Anticommuting sets for eight Pauli strings on four qubits

Each site has a spin ½ with Pauli matrices X, Y, Z, and a string is a product of these. Enclose the lowest eigenvalue E₀ of
  (a) H = X₁ + 2Z₁ − 2Y₁Y₂ + Y₁Y₃ − X₁Z₄ + 2Y₃X₄ − X₂Z₃X₄ − 2Z₂Z₃Y₄
  (b) H = 3X₁ − Z₁ − Y₁Y₂ − 3Y₁Y₃ + X₁Z₄ − 3Y₃X₄ − X₂Z₃X₄ − Z₂Z₃Y₄

Bounds are rounded outwards (lower ones down, upper ones up). Percentages come from the rounded numbers as printed.

(a) Giving each term its own lowest eigenvalue, E₀ ≥ −12. These terms anticommute:
  X₁ with Z₁, Y₁Y₂, Y₁Y₃
  Z₁ with Y₁Y₂, Y₁Y₃, X₁Z₄
  Y₁Y₂ with X₁Z₄, X₂Z₃X₄, Z₂Z₃Y₄
  Y₁Y₃ with X₁Z₄, X₂Z₃X₄, Z₂Z₃Y₄
  X₁Z₄ with Y₃X₄, X₂Z₃X₄, Z₂Z₃Y₄
  Y₃X₄ with X₂Z₃X₄
A sum Σ aP of mutually anticommuting strings squares to Σ a², so it is at least −√(Σ a²). Splitting the terms into such groups,
  X₁ + 2Z₁ − 2Y₁Y₂ ≥ −√(1 + 4 + 4) = −3
  Y₁Y₃ − X₁Z₄ − 2Z₂Z₃Y₄ ≥ −√(1 + 1 + 4) = −√6
  −X₂Z₃X₄ + 2Y₃X₄ ≥ −√(1 + 4) = −√5
and E₀ ≥ −3 − √5 − √6 ≥ −7.6856.

Putting a = ⟨P⟩ gives Σ⟨P⟩² ≤ 1 on any such set. These inequalities can be added with weights, even where the sets overlap. The weighted sets
  6 × {X₁, Z₁, Y₁Y₂}
  5 × {X₁Z₄, Y₃X₄, X₂Z₃X₄}
  2 × {Y₁Y₂, X₁Z₄, Z₂Z₃Y₄}
  4 × {Y₁Y₃, X₁Z₄, Z₂Z₃Y₄}
add up to 6⟨X₁⟩² + 6⟨Z₁⟩² + 8⟨Y₁Y₂⟩² + 4⟨Y₁Y₃⟩² + 11⟨X₁Z₄⟩² + 5⟨Y₃X₄⟩² + 5⟨X₂Z₃X₄⟩² + 6⟨Z₂Z₃Y₄⟩² ≤ 17. By Cauchy–Schwarz, with each squared coupling divided by its coefficient in that sum,
  ⟨H⟩² ≤ 17·(1/6 + 4/6 + 4/8 + 1/4 + 1/11 + 4/5 + 1/5 + 4/6) = 2499/44,
so E₀ ≥ −7.5363.

For an upper bound, start from the uniform mixture with Z₁ = Y₃X₄ = −1, Z₂Z₃Y₄ = 1. With c = cos θ and s = sin θ, U = exp(iθG/2) has U†PU = cP + i·sPG if P anticommutes with G. Apply U in turn for
  G = X₁Y₂, c₁ = 15/17, s₁ = −8/17
  G = Y₁, c₂ = 15/17, s₂ = −8/17
  G = X₂X₃, c₃ = 24/25, s₃ = 7/25
  G = Y₁Z₂X₃Y₄, c₄ = 40/41, s₄ = −9/41
Only products of the fixed strings have nonzero means in the starting state, so ⟨X₁⟩ = c₁s₂c₄ = −4800/11849, ⟨Z₁⟩ = −c₁c₂c₄ = −9000/11849, ⟨Y₁Y₂⟩ = −s₁c₃c₄ = 1536/3485, ⟨Y₁Y₃⟩ = c₁s₄ = −135/697, ⟨X₁Z₄⟩ = 0, ⟨Y₃X₄⟩ = −c₃ = −24/25, ⟨X₂Z₃X₄⟩ = s₃c₄ = 56/205, ⟨Z₂Z₃Y₄⟩ = c₁c₄ = 600/697. This gives ⟨H⟩ = −4800/11849 + 2·(−9000/11849) − 2·(1536/3485) − 135/697 + 2·(−24/25) − 56/205 − 2·(600/697) ≤ −6.9142.

Hence −7.5363 ≤ E₀ ≤ −6.9142, a gap of 9.0% of the trial energy's depth below the spectrum's mean (at 0). Numerically (uncertified) E₀ ≈ −7.4470, so the upper bound has 86% of the slack. In the numerical ground state the sets have Σ⟨P⟩² ≈ 0.98, 0.98, 0.99, 0.99. Equality in the bound would need, among other things, ⟨X₂Z₃X₄⟩ ≈ 0.45, ⟨X₁Z₄⟩ ≈ 0.21 and ⟨Z₁⟩ ≈ −0.75, where that state has 0.35, 0.15 and −0.73.

(b) Term by term, E₀ ≥ −14. Grouping the terms,
  3X₁ − Z₁ − 3Y₁Y₃ ≥ −√(9 + 1 + 9) = −√19
  −Y₁Y₂ − Z₂Z₃Y₄ ≥ −√(1 + 1) = −√2
  −X₂Z₃X₄ − 3Y₃X₄ + X₁Z₄ ≥ −√(1 + 9 + 1) = −√11
and E₀ ≥ −√2 − √11 − √19 ≥ −9.0898.

The weighted sets
  1 × {X₁, Z₁, Y₁Y₂}
  2 × {X₁, Z₁, Y₁Y₃}
  2 × {X₁Z₄, Y₃X₄, X₂Z₃X₄}
  1 × {Y₁Y₃, X₁Z₄, Z₂Z₃Y₄}
add up to 3⟨X₁⟩² + 3⟨Z₁⟩² + ⟨Y₁Y₂⟩² + 3⟨Y₁Y₃⟩² + 3⟨X₁Z₄⟩² + 2⟨Y₃X₄⟩² + 2⟨X₂Z₃X₄⟩² + ⟨Z₂Z₃Y₄⟩² ≤ 6. By Cauchy–Schwarz,
  ⟨H⟩² ≤ 6·(9/3 + 1/3 + 1 + 9/3 + 1/3 + 9/2 + 1/2 + 1) = 82,
so E₀ ≥ −√82 ≥ −9.0554.

For an upper bound, start from the uniform mixture with X₁ = −1, Y₃X₄ = Z₂Z₃Y₄ = 1. Apply U in turn for
  G = Z₁Y₃, c₁ = 4/5, s₁ = 3/5
  G = Y₁, c₂ = 24/25, s₂ = −7/25
  G = X₂X₃, c₃ = 40/41, s₃ = −9/41
  G = X₁Y₃Y₄, c₄ = 40/41, s₄ = −9/41
Then ⟨X₁⟩ = −c₁c₂ = −96/125, ⟨Z₁⟩ = −c₁s₂c₄ = 224/1025, ⟨Y₁Y₂⟩ = 0, ⟨Y₁Y₃⟩ = s₁c₃c₄ = 960/1681, ⟨X₁Z₄⟩ = c₃s₄ = −360/1681, ⟨Y₃X₄⟩ = c₃c₄ = 1600/1681, ⟨X₂Z₃X₄⟩ = −s₃ = 9/41, ⟨Z₂Z₃Y₄⟩ = c₁c₄ = 32/41. This gives ⟨H⟩ = 3·(−96/125) − 224/1025 − 3·(960/1681) − 360/1681 − 3·(1600/1681) − 9/41 − 32/41 ≤ −8.3054.

Hence −9.0554 ≤ E₀ ≤ −8.3054, a gap of 9.0% of the trial energy's depth below the spectrum's mean (at 0). Numerically E₀ ≈ −8.9693, so the upper bound has 89% of the slack. In the ground state the sets have Σ⟨P⟩² ≈ 0.99, 0.99, 0.98, 0.99. Equality in the bound would need, among other things, ⟨Y₃X₄⟩ ≈ 0.99, ⟨X₂Z₃X₄⟩ ≈ 0.33 and ⟨X₁Z₄⟩ ≈ −0.22, where that state has 0.95, 0.22 and −0.17.